Forces and potentials from energy bounds for ¹A′ and ³A′ in Li₂He⁶⁺ (isosceles triangle with apex angle 120°, R = 1 bohr)

Two electrons move in the continuum around fixed nuclei: Li(1) and He are each a distance R from Li(2), at an angle of 120°, where R = 1. In atomic units Ĥ = h₁ + h₂ + 1/r₁₂, with h = −∇²/2 − 3/r_Li(1) − 3/r_Li(2) − 2/r_He. Energies omit the nuclear repulsion, 6/1 + 9/1 + 6/1.732 ≈ 18.464. The point group is Cs, with Li(1) at (0.78, 0, 0), Li(2) at (−0.18, −0.28, 0) and He at (−0.90, 0.42, 0). In each of the sectors ¹A′ (totally symmetric) and ³A′, the levels are E₀ ≤ E₁ ≤ …, with each multiplet counted once. What does an enclosure of E₀ prove about the exact state?

Bounds are rounded outwards (lower ones and ρ down, upper ones up), and the factor 2λ + 2c − s is rounded up. Relative widths come from the printed numbers.

Certified lower bounds on the levels of h include −9.885 (1a′), −7.928 (2a′), −6.019 (3a′) and −4.549 (4a′). Their sums bound the levels of Ĥ, as the repulsion is positive. Bazley's projection, 1/r₁₂ ≥ (Q r₁₂ Q)⁻¹ with Q spanned by the pairs of 19 orbitals, restores part of it:

sector | some low configurations without repulsion | Bazley's E₀ ≥ | Bazley's E₁ ≥
¹A′ | (1a′)² −19.770, 1a′ 2a′ −17.813, 1a′ 3a′ −15.904 | −18.348 | −16.314
³A′ | 1a′ 2a′ −17.813, 1a′ 3a′ −15.904, 1a′ 4a′ −14.434 | −16.899 | −15.068

A normalized ψ of K correlated Gaussians has λ = ⟨Ĥ⟩ and r = (Ĥ − λ)ψ. Even with half its kinetic energy, h is certified to stay above −15. So with T the electrons' kinetic energy and any s > 0, Ĥ + c ≥ (T + s)/2 for c = 30 + s/2. Given ρ ≤ E₁ and μ ≥ ⟨r|(Ĥ + c)⁻¹|r⟩, the weighted Temple inequality bounds λ − E₀ by ε = μ(ρ + c)/(ρ − λ). Where Bazley's bound on E₀ is closer, ε is the distance to that. The part χ of ψ orthogonal to the exact state lies above ρ and has ⟨χ|Ĥ − E₀|χ⟩ ≤ ε, so ‖χ‖² ≤ b = ε/(ρ − λ) and ⟨χ|T|χ⟩ ≤ τ = 2ε + (2λ + 2c − s)b. By hydrogen's inequality ⟨χ|1/r|χ⟩ ≤ ‖χ‖‖∇χ‖, its 1/r₁₂ is at most √(bτ), and its Σ1/r over both electrons twice that. For an operator A ≥ 0, √⟨A⟩ obeys the triangle inequality, so the exact mean lies between the two values (√⟨ψ|A|ψ⟩ ± √⟨χ|A|χ⟩)², once the larger is divided by 1 − b. Each step is rounded outwards, with μ covering the rounding of λ, and each ± has one more unit in its last digit for the rounding of the root before it.

¹A′ has ρ = −16.314, s = 5 and c = 32.5. Some smaller bases give:

K | λ | μ | ε | b | τ | √(T in ψ) ± √τ | exact T
32 | −18.246 | 0.0152 | 0.102 | 0.0528 | 1.45 | 2.82 ± 1.22 | [2, 18]
64 | −18.2521 | 0.00206 | 0.0173 | 0.00893 | 0.245 | 2.820 ± 0.496 | [5.4, 11.1]
128 | −18.25292 | 0.000225 | 0.00188 | 0.000970 | 0.0266 | 2.820 ± 0.165 | [7.0, 9.0]

At K = 256 (41 s), λ = −18.252997 and μ = 3.23×10⁻⁵. Rounding up, ε = 0.000270, b = 0.000270/1.938997 = 0.000140, τ = 2·0.000270 + 23.50·0.000140 = 0.00383 and √(bτ) = 0.000733.

A | mean in ψ | its root ± √(bound in χ) | exact mean | relative width
T | 7.95387 | 2.8203 ± 0.0620 | [7.60, 8.31] | 8.9%
1/r₁₂ | 1.38272 | 1.1759 ± 0.0272 | [1.31, 1.45] | 10%
Σ1/r_Li(1) | 3.39038 | 1.8413 ± 0.0384 | [3.25, 3.54] | 8.6%
Σ1/r_Li(2) | 4.57467 | 2.1388 ± 0.0384 | [4.41, 4.75] | 7.4%
Σ1/r_He | 1.84723 | 1.3591 ± 0.0384 | [1.74, 1.96] | 12%

³A′ has ρ = −15.068, s = 5 and c = 32.5. Some smaller bases give:

K | λ | μ | ε | b | τ | √(T in ψ) ± √τ | exact T
32 | −16.873 | 0.0118 | 0.026 | 0.0145 | 0.433 | 3.168 ± 0.660 | [6.2, 14.9]
64 | −16.8773 | 0.00157 | 0.0152 | 0.00841 | 0.252 | 3.168 ± 0.503 | [7.1, 13.6]
128 | −16.87790 | 0.000181 | 0.00175 | 0.000967 | 0.0289 | 3.168 ± 0.171 | [8.9, 11.2]

At K = 256 (48 s), λ = −16.877960 and μ = 2.51×10⁻⁵. Rounding up, ε = 0.000242, b = 0.000242/1.809960 = 0.000134, τ = 2·0.000242 + 26.25·0.000134 = 0.00401 and √(bτ) = 0.000734.

A | mean in ψ | its root ± √(bound in χ) | exact mean | relative width
T | 10.03482 | 3.1678 ± 0.0635 | [9.63, 10.45] | 8.2%
1/r₁₂ | 0.91048 | 0.9542 ± 0.0272 | [0.85, 0.97] | 13%
Σ1/r_Li(1) | 4.04525 | 2.0113 ± 0.0385 | [3.89, 4.21] | 7.9%
Σ1/r_Li(2) | 4.00394 | 2.0010 ± 0.0385 | [3.85, 4.17] | 8.0%
Σ1/r_He | 1.83784 | 1.3557 ± 0.0385 | [1.73, 1.95] | 12%

The total energy E is E₀ ∈ [λ − ε, λ] plus the centres' own [18.4641, 18.4642]. The virial theorem gives the force on a uniform stretch, −R dE/dR = E + ⟨T⟩:

state | E | E + ⟨T⟩ | dE/dR | the frame tends to
¹A′ | [0.2108, 0.2113] | [7.8108, 8.5213] | [−8.53, −7.81] | expand
³A′ | [1.5858, 1.5863] | [11.2158, 12.0363] | [−12.04, −11.21] | expand

The exact means are ordered (with overlapping ones in braces) as follows.
T: ¹A′ < ³A′
1/r₁₂: ³A′ < ¹A′
Σ1/r_Li(1): ¹A′ < ³A′
Σ1/r_Li(2): ³A′ < ¹A′
Σ1/r_He: {³A′, ¹A′}